Bounds from closed walks for the Hubbard model on a two-dimensional net with four-rings, 8-rings and three sites per cell at n = 1

Spin-½ electrons move on an infinite two-dimensional lattice with sites A, B and C in each cell. Each cell's bonds, with the far end's cell offset in brackets, are of three types:
  α: A–B, with t = 1
  β: A–B(1,1), B–A(1,1), with t = 1
  γ: B–C, A–C(0,1), with t = 1.5
Coordination numbers are 4 for A and B, and 2 for C.

  H = −Σ_bonds t T_ij + Σ_sites U d_i,

with T_ij = Σ_σ (c†_iσ c_jσ + h.c.), n_i = n_i↑ + n_i↓ and d_i = n_i↑ n_i↓. Here U = 2. There is n = 1 electron per site, and e is the ground-state energy per site. What do closed walks prove about e and ⟨d⟩?

Bounds are rounded outwards (lower ones down, upper ones up). Gaps come from the printed bounds, as does the percentage after “at least”, which is rounded down.

The Langer–Mattis bound. The lattice is bipartite, so averaging over particle–hole conjugation makes every ⟨n_iσ⟩ = ½. Then b_iσ = (2n_i,−σ − 1)c_iσ has {b, b†} = 1 and ⟨{c, b†}⟩ = 0, so c and b obey Pauli's principle as two orbitals would. Since d = (c†b + b†c)/4 + n_σ/2, H is quadratic in them apart from U/4 per site, and a level ε of the hopping matrix gives the block [[ε, 0.25], [0.25, 0]] for each spin. Filling the negative levels gives
  e ≥ 0.5 − avg √(ε² + 0.25),
where avg is the mean over that matrix's spectrum. The Fermi sea in a staggered magnetic field ±Δ has ⟨d_i⟩ = ¼ − m_i², m_i being its staggered shift of ⟨n_i↑⟩. With |U|m² ≥ 2Δm − Δ²/|U|,
  e ≤ 0.5 + Δ²/2 − avg √(ε² + Δ²).

At wave vector k the levels solve ε³ − (7.5 + 4 cos(k₁ + k₂) + 2 cos(2k₁ + 2k₂))ε + 4.5 cos k₁ + 4.5 cos k₂ + 4.5 cos(k₁ + 2k₂) = 0. Let w count the walks of j steps to each site, weighted by the product of their t. Then Σw², averaged over the start, is M_2j = avg ε^2j.
  From A (and likewise B), by j:
    1: 1.5 on C(0,1); 1 on B(−1,−1), B, B(1,1). Σw² = 5.25.
    2: 5.25 on A; 2.25 on B(0,1); 2 on A(−1,−1), A(1,1); 1.5 on C(−1,−1), C, C(1,1); 1 on A(−2,−2), A(2,2). Σw² = 49.375.
    3: 11.5 on B; 11.25 on C(0,1); 10.5 on B(−1,−1), B(1,1); 3 on B(−2,−2), C(−1,0), C(1,2), B(2,2); 2.25 on A(−1,−2), A(−1,0), A(0,−1), A(0,1), A(1,0), A(1,2); 1.5 on C(−2,−1), C(2,3); 1 on B(−3,−3), B(3,3). Σw² = 552.1875.
    4: 49.375 on A; 29.5 on A(−1,−1), A(1,1); 23.625 on B(0,1); 20.625 on C; 19.125 on C(−1,−1), C(1,1); 16.75 on A(−2,−2), A(2,2); 9 on B(−1,0), B(1,2); 6.75 on B(0,−1); 4.5 on 6 sites; 4 on A(−3,−3), A(3,3); 3.375 on 3 sites; 2.25 on B(−2,−3), B(2,1); 1.5 on C(−3,−3), C(3,3); 1 on A(−4,−4), A(4,4). Σw² = 6866.4375.
  From C, by j:
    1: 1.5 on A(0,−1), B. Σw² = 4.5.
    2: 4.5 on C; 1.5 on B(−1,−2), A(−1,−1), B(0,−1), A, B(1,0), A(1,1). Σw² = 33.75.
    3: 11.25 on A(0,−1), B; 3 on A(−1,−2), B(−1,−1), A(1,0), B(1,1); 2.25 on C(−1,−2), C(−1,0), C(0,−1), C(0,1), C(1,0), C(1,2); 1.5 on A(−2,−3), B(−2,−2), A(2,1), B(2,2). Σw² = 328.5.
    4: 33.75 on C; 20.625 on B(0,−1), A; 19.125 on 4 sites; 9 on C(−1,−1), C(1,1); 4.5 on 6 sites; 3.375 on 6 sites; 1.5 on 4 sites. Σw² = 3813.75.
    5: 109.5 on A(0,−1), B; 57.75 on 4 sites; 36 on C(0,−1), C(0,1); 33.75 on 4 sites; 31.875 on 4 sites; 10.125 on B(0,−2), A(0,1); 6.75 on 8 sites; 6 on 4 sites; 3.375 on 4 sites; 2.25 on 4 sites; 1.5 on 4 sites. Σw² ≈ 49321.
Carried on to j = 6, this gives M_2 = (2 × 5.25 + 4.5)/3 = 5, M_4 = (2 × 49.375 + 33.75)/3 = 265/6, M_6 = (2 × 552.1875 + 328.5)/3 = 477.625, M_8 = 5848.875, M_10 ≈ 77352 and M_12 ≈ 1073800. Numbers marked ≈ are rounded from exact fractions, which the later steps use.

In x = ε², the square root has negative even derivatives and positive odd ones. So Gauss's quadrature overestimates its mean, and Radau's, with an extra node at x = 0, underestimates it.
  One Gauss node, at M_2: e ≥ 0.5 − √(5 + 0.25) ≥ −1.7913.
  One Radau node, at M_4/M_2 = 53/6 with weight M_2²/M_4 = 30/53, and Δ = 0.5: 0.5 + 0.125 − (23/53) × 0.5 − (30/53)√(53/6 + 0.25) gives e ≤ −1.2979.
More nodes are zeros of the orthogonal polynomials P_(j+1) = εP_j − a_j P_(j−1), with a_j = 5, 23/6, 6299/1380, ≈5.2320, ≈2.9785, ≈5.2105. An equation with ≈ has rounded coefficients, and the nodes solve the exact one. Each sum is of weight × square root, and its bound is certified from unrounded values.
  Gauss, to M_6: 1380x² − 18489x + 31495 = 0 at 2.00285 and 11.39497; 0.68089 × 1.50095 + 0.31911 × 3.41247 ≈ 2.11094, so e ≥ −1.6110.
  Radau, to M_8, Δ = 0.4: x² − 18.63x + 69.039 ≈ 0 at 5.10433 and 13.52553; 0.29051 × 0.40000 + 0.54580 × 2.29441 + 0.16369 × 3.69940 ≈ 1.97405, so e ≤ −1.3940.
  Gauss, to M_10: x³ − 21.608x² + 108.94x − 67.977 ≈ 0 at 0.72461, 6.54046 and 14.34331; 0.42371 × 0.98722 + 0.45790 × 2.60585 + 0.11839 × 3.82012 ≈ 2.06378, so e ≥ −1.5638.
  Radau, to M_12, Δ = 0.36: x³ − 26.819x² + 206.02x − 427.7 ≈ 0 at 3.36560, 8.49662 and 14.95668; 0.24433 × 0.36000 + 0.38557 × 1.86955 + 0.28376 × 2.93704 + 0.08634 × 3.88411 ≈ 1.97757, so e ≤ −1.4127.
Walks of 16 steps give −1.5501 ≤ e ≤ −1.4225, and of 24 steps give −1.5450 ≤ e ≤ −1.4308, and of 32 steps give −1.5436 ≤ e ≤ −1.4329, in <0.1 s. By Radau's rule the lower formula is at most −1.5429.

Anderson's bound instead spreads one cell of H − μN over equivalent terms of an operator h on the sites A00 A10 A11 B11 C11 A22, numbered from 1, and takes its lowest level over all particle numbers. Sites are named by position, so B10 is site B of cell (1,0). The best weights, at μ = 1, round to
  h = −T_34 − 2(T_14 + T_46)/2 − 0.64 T_25 − 2.36 T_45 + 0.26 d_2 + 3.74 d_4 + 2 d_5 − 0.13 n_2 − 1.87 n_4 − n_5.
With 0, 1, 2, … electrons the lowest levels are about 0.00, −4.30, −7.48, −7.95, −8.327, −8.327, −8.327, −8.327, −8.327, −7.95, −7.48, −4.30, 0.00. The proved minimum gives e ≥ [−8.3275 + 1 × 3]/3 ≥ −1.7759.
Below, U varies, and the best bounds' gap is relative to |upper bound|.
U | Langer–Mattis | cluster | upper bound | gap
0.5 | −1.8209 | −2.1086 | −1.7932 | 1.5%
1 | −1.7183 | −1.9921 | −1.6713 | 2.8%
2 | −1.5436 | −1.7759 | −1.4329 | 7.7%
4 | −1.2719 | −1.4093 | −1.0243 | 24%
8 | −0.9143 | −0.9074 | −0.5907 | 54%
The cluster is better at U = 8. At large U the two formulas tend to −10/|U| and −5/|U|.

At U = 2, a Hartree–Fock state in a doubled cell (local spins up to 0.13, hardly any net spin) improves the upper bound to −1.4352, so at least 2% of the gap between the two 32-step bounds lies on the upper side. Thus −1.5436 ≤ e ≤ −1.4352. The lower bound comes from walks of 32 steps, by a separate certificate that is not shown. Since e is concave in U with slope ⟨d⟩, the chord to U = 8 gives ⟨d⟩ ≥ (−0.9074 + 1.4352)/6 ≥ 0.087, and that to U = 0 gives ⟨d⟩ ≤ (−1.4352 + 1.9378)/2 ≤ 0.252, no better than the obvious ¼. The bound −1.9378 at U = 0 is from the same Gauss rule. Uncertified, the 32-step lower bound's slope is 0.159, and the best trial state has 0.236.